Certifying the spin gap of an acyclic C₁₄H₁₆ hydrocarbon in the Hubbard model

The molecule is C₁₄H₁₆, with the SMILES C=CC(=C)C(C(=C)C=C)=C(C=C)C=C. Its 14 carbons, numbered in that order, have one π orbital each, and the 13 bonds are 1–2–3–4, 5–6–7, 8–9, 10–11–12, 13–14, 3–5, 5–10, 6–8 and 10–13. The Hamiltonian is H = −t Σ hᵢⱼ + U Σ nᵢ↑nᵢ↓, where hᵢⱼ = Σσ (c†ᵢσ cⱼσ + h.c.) hops along a bond. Here t = 1 and U = 1.5, so energies are in units of t.

For 14 π electrons in this finite lattice model, E(M) is the lowest energy with Sᶻ = M, that is, with total spin at least M. Is the ground state a singlet, and by what margin?

Bounds are rounded outwards (lower ones down, upper ones up). Gaps and percentages come from the rounded numbers.

The Hückel levels are ±2.305, ±1.694, ±1.618, ±1, ±0.853, ±0.618 and ±0.300, so 14 free electrons close a shell below a gap of 0.600. Atom by atom, the frontier orbitals are (0.14, 0.04, −0.13, −0.42, 0.34, −0.13, −0.42, 0.04, 0.14, 0.35, −0.12, −0.39, −0.12, −0.39) at −0.300 and (0.14, −0.04, −0.13, 0.42, −0.34, −0.13, 0.42, −0.04, 0.14, 0.35, 0.12, −0.39, 0.12, −0.39) at 0.300. Atoms 1, 3, 6, 9, 10, 12 and 14 form one sublattice, against seven in the other, so Lieb's theorem gives S = 0, but not the size of the gap.

Free electrons have −16.78 at M = 0 and −16.18 at M = 1. With the interaction, matrix-product states of bond dimension 200 give E(0) ≤ −12.257 and E(1) ≤ −11.816.

The trial states suggest Δ = E(1) − E(0) ≈ 0.441, but a positive lower bound on Δ needs a lower bound on E(1) above −12.257. We minimize ⟨H⟩ over moments for which ⟨A†B⟩ is a positive semidefinite matrix, and verify the dual solution in interval arithmetic. The sector enters as ⟨A†Z⟩ = 0 for Z = Σnᵢ − 14 and, for M = 1, the total Sᶻ − 1. Moments are averaged over particle–hole conjugation and the four permutations of the atoms that preserve H. Rung 0 draws A and B from 1, cᵢσ, nᵢ, nᵢ↑nᵢ↓, cᵢ↑cᵢ↓ and the spins Sᵢ, and each later rung adds a family, all together with adjoints, spin-rotated images and i ↔ j.

rung | added | moments | seconds | E(0) ≥ | E(1) ≥ | Δ ≥ | Δ ≤
0 | – | 193 and 338 | 0.2 | −16.777 | −16.176 | −3.919 | 4.961
1 | nᵢ↓cᵢ↑ on the 14 atoms | 248 and 455 | 0.3 | −12.619 | −12.258 | −0.001 | 0.803
2 | Sᶻᵢcⱼ↑ + S⁻ᵢcⱼ↓ on the 13 bonds | 427 and 842 | 1 | −12.407 | −12.002 | 0.255 | 0.591
3 | Sᶻᵢcₖ↑ + S⁻ᵢcₖ↓ on the 16 pairs i, k two bonds apart | 799 and 1625 | 5.3 | −12.332 | −11.950 | 0.307 | 0.516
4 | nᵢcⱼ↑ on the 13 bonds | 1168 and 2419 | 16 | −12.325 | −11.924 | 0.333 | 0.509
5 | c†ⱼ↓cᵢ↑cᵢ↓ on the 13 bonds | 1629 and 3397 | 30 | −12.296 | −11.883 | 0.374 | 0.480
6 | c†ᵢσ cⱼσ′ and cᵢσ cⱼσ′ on the 13 bonds | 1825 and 3825 | 41 | −12.295 | −11.879 | 0.378 | 0.479

Rung 2 is the first to prove Δ > 0 at these digits, and the last bracket is 23% as wide as the expected gap. So the ground state is a singlet, and these bounds put every other spin at least 0.378 higher. The differences of each rung's two lower bounds, 0.361, 0.405, 0.382, 0.401, 0.413 and 0.416 from rung 1 on, are only estimates. At rung 3, a rotation-invariant mixture with only ⟨S²⟩ ≥ 2 has 799 moments and gives E(1) ≥ −12.331, a loss of 0.381.

Some uncertified moments at rung 6, beside the symmetry-averaged trial states', are:

moment | M = 0, optimum | M = 0, trial | M = 1, optimum | M = 1, trial
⟨Sᶻ₁⟩ | 0.000 | 0.000 | 0.020 | 0.001
⟨Sᶻ₂⟩ | 0.000 | 0.000 | 0.007 | 0.006
⟨Sᶻ₃⟩ | 0.000 | 0.000 | −0.003 | −0.015
⟨Sᶻ₄⟩ | 0.000 | 0.000 | 0.204 | 0.211
⟨Sᶻ₅⟩ | 0.000 | 0.000 | 0.110 | 0.126
⟨Sᶻ₁₀⟩ | 0.000 | 0.000 | 0.132 | 0.146
⟨Sᶻ₁₁⟩ | 0.000 | 0.000 | −0.022 | −0.028
⟨Sᶻ₁₂⟩ | 0.000 | 0.000 | 0.174 | 0.189
⟨h₁₂⟩ | 1.713 | 1.720 | 1.668 | 1.706
⟨h₂₃⟩ | 0.799 | 0.789 | 0.843 | 0.805
⟨h₃₄⟩ | 1.504 | 1.529 | 1.278 | 1.308
⟨h₃₅⟩ | 0.839 | 0.817 | 1.004 | 1.015
⟨h₅,₁₀⟩ | 1.243 | 1.274 | 0.803 | 0.747
⟨h₁₀,₁₁⟩ | 0.882 | 0.865 | 1.039 | 1.052
⟨h₁₁,₁₂⟩ | 1.657 | 1.675 | 1.495 | 1.490

For other values of U the first rungs give these lower bounds on Δ.

U | E(0) ≤ | E(1) ≤ | difference | rung 1 | rung 2 | rung 3 | rung 4
1 | −13.602 | −13.116 | 0.486 | 0.233 | 0.377 | 0.408 | 0.427
2 | −11.062 | −10.660 | 0.402 | −0.220 | 0.140 | 0.213 | 0.244
4 | −7.589 | −7.306 | 0.283 | −0.792 | −0.189 | −0.010 | 0.016
8 | −4.349 | −4.185 | 0.164 | −0.941 | −0.332 | −0.065 | −0.052
16 | −2.266 | −2.181 | 0.085 | −0.653 | −0.237 | −0.026 | −0.021